Linear HHeH³⁺ along a magnetic field of 4.7e9 T

Nuclei of charges 1, 2 and 1 are fixed on the z axis at −0.1, 0 and 0.1, at distances r₁, r₂ and r₃ from the electron. In atomic units the nonrelativistic electron has H = ½(p + A)² − 10000 − 1/r₁ − 2/r₂ − 1/r₃, with A = 10000(−y, x, 0), so B = 20000, and the lowest Landau level is at 0. In the 3D continuum, enclose E, the lowest level with L_z = −1.

Bounds, including those on constants and percentages, are rounded outwards (lower ones down, upper ones up), as are the least and greatest depths. Gaps and percentages come from the printed numbers.

A share 0.014 of p²/2 holds the united charge's level n = 2 at −2/0.014, and lowers the Landau level by 20000(1 − √0.986) ≈ 140.5, so E ≥ −284.

The Landau level n costs 20000n. Let Vₙ(z) be the attraction's element between levels 0 and n. A unit charge at the origin has V₀ = 100·[(1 − 2ζ²)g + 2ζ]/2, with ζ = 100·|z| and g = √π exp(ζ²) erfc ζ. That peaks at ½√(10000π) ≤ 88.7, where (Vₙ/V₀)² = 1/8, 3/64 and 25/1024 for n = 1, 2, 3, and falls as 1/|z| − 0.0001/|z|³. On n ≥ 1, a computed matrix norm gives 1/r ≤ 0.73n√B, so the attraction uses at most 4·0.73/√20000 ≤ 0.021 of those levels' cost. Completing the square on them puts E between the lowest levels of the 1D wells V₀ (of all the nuclei) and
  W = V₀ + Y/0.979,  Y = Σ Vₙχₙ over all n ≥ 1.
Freezing z gives χₙ = Vₙ/(20000n), and Schur's test allows the smoothed χₙ = (20000n + ½p_z²)⁻¹Vₙ. The table's Y is summed from unrounded Vₙ.
z | axial attraction | V₀ | V₁ | V₂ | frozen Y | smoothed Y
0 | ∞ | 197 | 62.8 | 38 | 0.26 | 0.19
0.05 | 66.7 | 64.4 | 1.46 | 0.088 | 1.1e-4 | 1.2e-4
0.1 | ∞ | 113 | 31.5 | 19 | 0.066 | 0.049
0.1025 | 424 | 109 | 27.8 | 16 | 0.048 | 0.039
0.105 | 224 | 101 | 21.8 | 11 | 0.028 | 0.026
0.11 | 123 | 84.9 | 12.4 | 4.6 | 0.0083 | 0.0093
0.12 | 71.2 | 62.7 | 4.30 | 0.91 | 9.5e-4 | 0.0012
0.15 | 37.3 | 36.5 | 0.526 | 0.030 | 1.4e-5 | 1.5e-5
0.3 | 14.2 | 14.1 | 0.0151 | 5.1e-5 | 1.1e-8 | 1.1e-8

The nodes of u″ = −q²u, q² = 2(depth + ε), count the levels below ε. Take ε = −80.1 with the frozen W's greatest depth in each step, and ε = −56.3 with V₀'s least. Start from u′(0) = 0, by symmetry, and carry q and u′/u unrounded.
z | greatest | q | final u′/u | least | q | final u′/u
0 to 0.007 | 198 | 15.4 | −1.66 | 161 | 14.5 | −1.47
0.007 to 0.013 | 162 | 12.8 | −2.67 | 129 | 12.1 | −2.37
0.013 to 0.02 | 130 | 9.99 | −3.43 | 103 | 9.66 | −3.07
0.02 to 0.031 | 104 | 6.91 | −4.11 | 80.6 | 6.97 | −3.73
0.031 to 0.05 | 80.9 | 1.26 | −4.50 | 64.4 | 4.02 | −4.35
0.05 to 0.08 | 71.8 | 4.07i | −4.62 | 62.2 | 3.44 | −5.42
0.08 to 0.093 | 97.5 | 5.90 | −5.40 | 71.6 | 5.53 | −6.26
0.093 to 0.11 | 114 | 8.23 | −7.23 | 84.8 | 7.55 | −8.10
0.11 to 0.12 | 85 | 3.13 | −7.90 | 62.5 | 3.52 | −8.94
0.12 to 0.16 | 62.7 | 5.90i | −9.47 | 32.5 | 6.90i | −10.9
Beyond 0.16 the depths 32.6 and 0 add a node if u′/u < −9.75 and −10.6. With 0 and 1 nodes in z > 0, −80.1 ≤ E ≤ −56.3.

With fine steps, and χ₁ to χ_N smoothed and used in the trial f(z)(|0⟩ + Σχₙ|n⟩):
N | lower | upper | gap/binding | seconds
0 | −67.913 | −67.890 | 0.034% | 0.8
1 | −67.9112 | −67.9036 | 0.011% | 0.7
3 | −67.9109 | −67.9059 | 0.0074% | 0.8
10 | −67.9108 | −67.9063 | 0.0066% | 0.7
40 | −67.9108 | −67.9063 | 0.0066% | 0.7
Relative gaps use the electron's binding energy at the best upper bound, 67.9063, or about 1850 eV. The adiabatic approximation, which keeps V₀ alone, has its level between −67.8947 and −67.8908. So the fine steps account for a gap of at most 0.0058%, and that approximation misses between 0.017% and 0.030% of the binding. The binding energy is overstated 4.2 times by the shared kinetic energy.

The adiabatic state has ⟨V₀⟩ ≈ 83.8 and √⟨z²⟩ ≈ 0.0925 (uncertified), and rms distance from the axis √(4/20000) ≈ 0.0141.

At spacing R the nuclei repel with (9/2)/R:
R | E from | to | total from | to
0.025 | −91.383 | −91.377 | 88.617 | 88.623
0.05 | −82.563 | −82.556 | 7.437 | 7.444
0.075 | −74.522 | −74.516 | −14.522 | −14.516
0.1 | −67.911 | −67.906 | −22.911 | −22.906
0.15 | −58.294 | −58.289 | −28.294 | −28.289
0.2 | −52.002 | −51.998 | −29.502 | −29.498
0.4 | −41.947 | −41.943 | −30.697 | −30.693
These points don't bracket a minimum. A lone He⁺ with L_z = −1 has its lowest level between −36.167 and −36.163, below every total here.